Bound states of a waveguide junction with four leads

· · · · ← A →
· · · · · B ·
· · · C · D E
← F · G H I J
· K L M N · ↓

A to N are unit squares. Each arrow continues its row or column to infinity. With hard walls, bound the eigenvalues λₙ of −∇² below the continuum.

Bounds are rounded outwards (lower ones down, upper ones up). Gaps and binding energies come from the printed numbers.

The leads are 1 wide, so the continuum's edge is π² = 9.869604. Hersch's method gives each shared border its own number p, and adds p∫ψ² over that border to the energy on one side and −p∫ψ² on the other, which changes nothing in total. Each piece then separates into intervals with these Robin coefficients at their ends (∞ at walls), and λ₁ is at least the lowest piece's level. The table gives each interval's two coefficients and its ground state, with rounded constants and coordinates measured within the piece, and adds up the exact levels, each rounded down.

piece | x ends: ground state | y ends: ground state | level ≥
A | (2.49, 2.49): cos(1.86x − 0.93) | (−0.9, ∞): sin(0.542(1−y)) | 3.45 + 0.29 = 3.74
B | (∞, ∞): sin(πx) | (−2.4, 0.9): cosh(2.42(1−y) + 0.39) | 9.86 − 5.85 = 4.01
C | (∞, ∞): sin(πx) | (−2.5, ∞): sinh(2.46(1−y)) | 9.86 − 6.08 = 3.78
D | (∞, 0.6): sin(1.88x) | (−0.6, 2.4): sin(0.473(1−y) + 0.19) | 3.53 + 0.22 = 3.75
E | (−0.6, ∞): sin(1.05(1−x)) | (0.1, ∞): sin(1.63(1−y)) | 1.10 + 2.66 = 3.76
F | (2.49, ∞): sin(2.38(1−x)) | (−1.6, ∞): sinh(1.43(1−y)) | 5.65 − 2.04 = 3.61
G | (∞, 0.1): sin(1.63x) | (−0.2, 2.5): sin(0.994(1−y) + 0.38) | 2.66 + 0.98 = 3.64
H | (−0.1, −0.1): cosh(0.451x − 0.23) | (0.8, ∞): sin(1.96(1−y)) | −0.21 + 3.83 = 3.62
I | (0.1, 0): cos(0.311(1−x)) | (∞, 0.6): sin(1.88y) | 0.09 + 3.53 = 3.62
J | (0, ∞): cos(πx/2) | (2.49, −0.1): sin(1.07y + 0.41) | 2.46 + 1.14 = 3.60
K | (∞, −1.3): sinh(0.978x) | (∞, 1.6): sin(2.20y) | −0.96 + 4.83 = 3.87
L | (1.3, −2.4): cosh(2.41x + 0.60) | (∞, ∞): sin(πy) | −5.82 + 9.86 = 4.04
M | (2.4, −0.3): sin(0.891x + 0.36) | (∞, 0.2): sin(1.69y) | 0.79 + 2.85 = 3.64
N | (0.3, ∞): sin(1.74(1−x)) | (∞, −0.8): sin(0.759y) | 3.03 + 0.57 = 3.60

The leads at A, F and J, with p = −2.49, have π² − 2.49² ≥ 3.66. So λ₁ ≥ 3.60.

Cutting off a lead 1.5 widths down with a Robin wall of coefficient κ leaves a tail that costs at least its threshold minus κ². So λₙ is at least the smaller of that and the cut region's n-th level, which finite elements bound by Lehmann–Goerisch. The same functions, with tails that decay at the rate κ, give upper bounds. Binding is the edge minus the upper bound.

n | κ | lower | upper | binding/edge | gap/binding
1 | 2.393 | 4.13942 | 4.13961 | 58.1% | 0.0033%
2 | 2.323 | 4.46992 | 4.46995 | 54.7% | 0.00056%
3 | 1.396 | 7.91879 | 7.91895 | 19.8% | 0.0082%
4 | 1.18 | 8.47569 | 8.47591 | 14.1% | 0.016%
5 | 0.8611 | 9.12754 | 9.12786 | 7.52% | 0.043%
6 | 0.7568 | 9.29624 | 9.29658 | 5.81% | 0.059%

Neumann cuts at the arrows' tails leave level 7 at or above 10.18, so exactly six levels lie below the edge. The maps give the trial probabilities in percent (uncertified), with the sign of ψ, or ± where both signs matter.

n = 1, with under 1% in the leads (rounding makes the sum 99%):
 ·  ·  ·  · <1  ·
 ·  ·  ·  · <1  ·
 ·  · <1  · 13  9
<1  · 12 16 16 12
<1 <1 11 10  ·  ·

n = 2, with under 1% in the leads (rounding makes the sum 98%):
  ·   ·   ·   ·  <1   ·
  ·   ·   ·   ·  <1   ·
  ·   ·  <1   · −13 −11
 <1   · +15 +11 −11 −13
 <1  <1 +14 +10   ·   ·

n = 3, with 22% in the leads:
  ·   ·   ·   · +58   ·
  ·   ·   ·   · +17   ·
  ·   ·  <1   ·  +2  <1
 <1   ·  <1  <1  <1  −1
 <1  <1  <1  <1   ·   ·

n = 4, with 11% in the leads:
  ·   ·   ·   ·  <1   ·
  ·   ·   ·   ·  <1   ·
  ·   ·  <1   ·  <1  <1
+33   ·  <1  −3  −1  <1
+35 +13  +4  <1   ·   ·

n = 5, with 4% in the leads:
  ·   ·   ·   ·  <1   ·
  ·   ·   ·   ·  <1   ·
  ·   ·  <1   ·  ±1  −5
 +6   ·  −4 +28 +16  −4
 +3  −4 −22  ±3   ·   ·

n = 6, with 23% in the leads:
  ·   ·   ·   ·  +3   ·
  ·   ·   ·   ·  −6   ·
  ·   ·  <1   · −29  −5
 <1   ·  <1  <1  ±4 +30
 <1  <1  <1  <1   ·   ·